Forces and potentials from energy bounds for ¹Σ⁺ and ³Σ⁺ in FO¹⁵⁺ at R = 1 bohr

Two electrons move in the continuum around fixed nuclei: F and O are a distance R apart, where R = 1. In atomic units Ĥ = h₁ + h₂ + 1/r₁₂, with h = −∇²/2 − 9/r_F − 8/r_O. Energies omit the nuclear repulsion, 72/1 = 72. The point group is C∞v, of whose rotations about the z axis only multiples of 45° are used to sort the states. In each of the sectors ¹Σ⁺ (totally symmetric) and ³Σ⁺, the levels are E₀ ≤ E₁ ≤ …, with each multiplet counted once. What does an enclosure of E₀ prove about the exact state?

Bounds are rounded outwards (lower ones and ρ down, upper ones up), and the factor 2λ + 2c − s is rounded up. Relative widths come from the printed numbers.

Certified lower bounds on the levels of h include −48.532 (1σ), −41.054 (2σ), −21.191 (3σ) and −16.213 (4σ). Their sums bound the levels of Ĥ, as the repulsion is positive. Bazley's projection, 1/r₁₂ ≥ (Q r₁₂ Q)⁻¹ with Q spanned by the pairs of 25 orbitals, restores part of it:

sector | some low configurations without repulsion | Bazley's E₀ ≥ | Bazley's E₁ ≥
¹Σ⁺ | (1σ)² −97.064, 1σ 2σ −89.586, (2σ)² −82.108 | −92.220 | −88.566
³Σ⁺ | 1σ 2σ −89.586, 1σ 3σ −69.723, 1σ 4σ −64.745 | −88.571 | −67.971

A normalized ψ of K correlated Gaussians has λ = ⟨Ĥ⟩ and r = (Ĥ − λ)ψ. Even with half its kinetic energy, h is certified to stay above −104. So with T the electrons' kinetic energy and any s > 0, Ĥ + c ≥ (T + s)/2 for c = 208 + s/2. Given ρ ≤ E₁ and μ ≥ ⟨r|(Ĥ + c)⁻¹|r⟩, the weighted Temple inequality bounds λ − E₀ by ε = μ(ρ + c)/(ρ − λ). Where Bazley's bound on E₀ is closer, ε is the distance to that. The part χ of ψ orthogonal to the exact state lies above ρ and has ⟨χ|Ĥ − E₀|χ⟩ ≤ ε, so ‖χ‖² ≤ b = ε/(ρ − λ) and ⟨χ|T|χ⟩ ≤ τ = 2ε + (2λ + 2c − s)b. By hydrogen's inequality ⟨χ|1/r|χ⟩ ≤ ‖χ‖‖∇χ‖, its 1/r₁₂ is at most √(bτ), and its Σ1/r over both electrons twice that. For an operator A ≥ 0, √⟨A⟩ obeys the triangle inequality, so the exact mean lies between the two values (√⟨ψ|A|ψ⟩ ± √⟨χ|A|χ⟩)², once the larger is divided by 1 − b. Each step is rounded outwards, with μ covering the rounding of λ, and each ± has one more unit in its last digit for the rounding of the root before it.

¹Σ⁺ has ρ = −88.57, s = 50 and c = 233. Some smaller bases give:

K | λ | μ | ε | b | τ | √(T in ψ) ± √τ | exact T
32 | −91.593 | 0.00254 | 0.122 | 0.0404 | 9.65 | 8.68 ± 3.12 | [30, 146]
64 | −91.59408 | 0.000179 | 0.00855 | 0.00283 | 0.676 | 8.676 ± 0.824 | [61, 91]

At K = 128 (11 s), λ = −91.594149 and μ = 1.04×10⁻⁵. Rounding up, ε = 0.000497, b = 0.000497/3.024149 = 0.000165, τ = 2·0.000497 + 232.82·0.000165 = 0.0395 and √(bτ) = 0.00256.

A | mean in ψ | its root ± √(bound in χ) | exact mean | relative width
T | 75.2778 | 8.676 ± 0.200 | [71.8, 78.8] | 9.3%
1/r₁₂ | 5.29054 | 2.3001 ± 0.0507 | [5.05, 5.53] | 9.1%
Σ1/r_F | 17.32682 | 4.1625 ± 0.0717 | [16.7, 18.0] | 7.5%
Σ1/r_O | 2.02764 | 1.4240 ± 0.0717 | [1.82, 2.24] | 21%

³Σ⁺ has ρ = −67.98, s = 50 and c = 233. Some smaller bases give:

K | λ | μ | ε | b | τ | √(T in ψ) ± √τ | exact T
16 | −88.532 | 0.0559 | 0.039 | 0.00190 | 0.532 | 8.505 ± 0.731 | [60, 86]
32 | −88.5542 | 0.00402 | 0.0168 | 0.000817 | 0.229 | 8.505 ± 0.480 | [64, 81]
64 | −88.55583 | 0.000277 | 0.00223 | 0.000109 | 0.0305 | 8.505 ± 0.176 | [69.3, 75.4]

At K = 128 (11 s), λ = −88.555934 and μ = 2.25×10⁻⁵. Rounding up, ε = 0.000181, b = 0.000181/20.575934 = 8.80×10⁻⁶, τ = 2·0.000181 + 238.89·8.80×10⁻⁶ = 0.00247 and √(bτ) = 0.000148.

A | mean in ψ | its root ± √(bound in χ) | exact mean | relative width
T | 72.33702 | 8.5051 ± 0.0498 | [71.4, 73.2] | 2.5%
1/r₁₂ | 1.01535 | 1.0076 ± 0.0123 | [0.990, 1.041] | 5.0%
Σ1/r_F | 10.00280 | 3.1627 ± 0.0174 | [9.89, 10.12] | 2.3%
Σ1/r_O | 8.98539 | 2.9976 ± 0.0174 | [8.88, 9.10] | 2.4%

The total energy E is E₀ ∈ [λ − ε, λ] plus the centres' own 72. The virial theorem gives the force on a uniform stretch, −R dE/dR = E + ⟨T⟩:

state | E | E + ⟨T⟩ | dE/dR | the frame tends to
¹Σ⁺ | [−19.5947, −19.5941] | [52.2053, 59.2059] | [−59.3, −52.2] | expand
³Σ⁺ | [−16.5562, −16.5559] | [54.8438, 56.6441] | [−56.7, −54.8] | expand

The exact means are ordered (with overlapping ones in braces) as follows.
T: {³Σ⁺, ¹Σ⁺}
1/r₁₂: ³Σ⁺ < ¹Σ⁺
Σ1/r_F: ³Σ⁺ < ¹Σ⁺
Σ1/r_O: ¹Σ⁺ < ³Σ⁺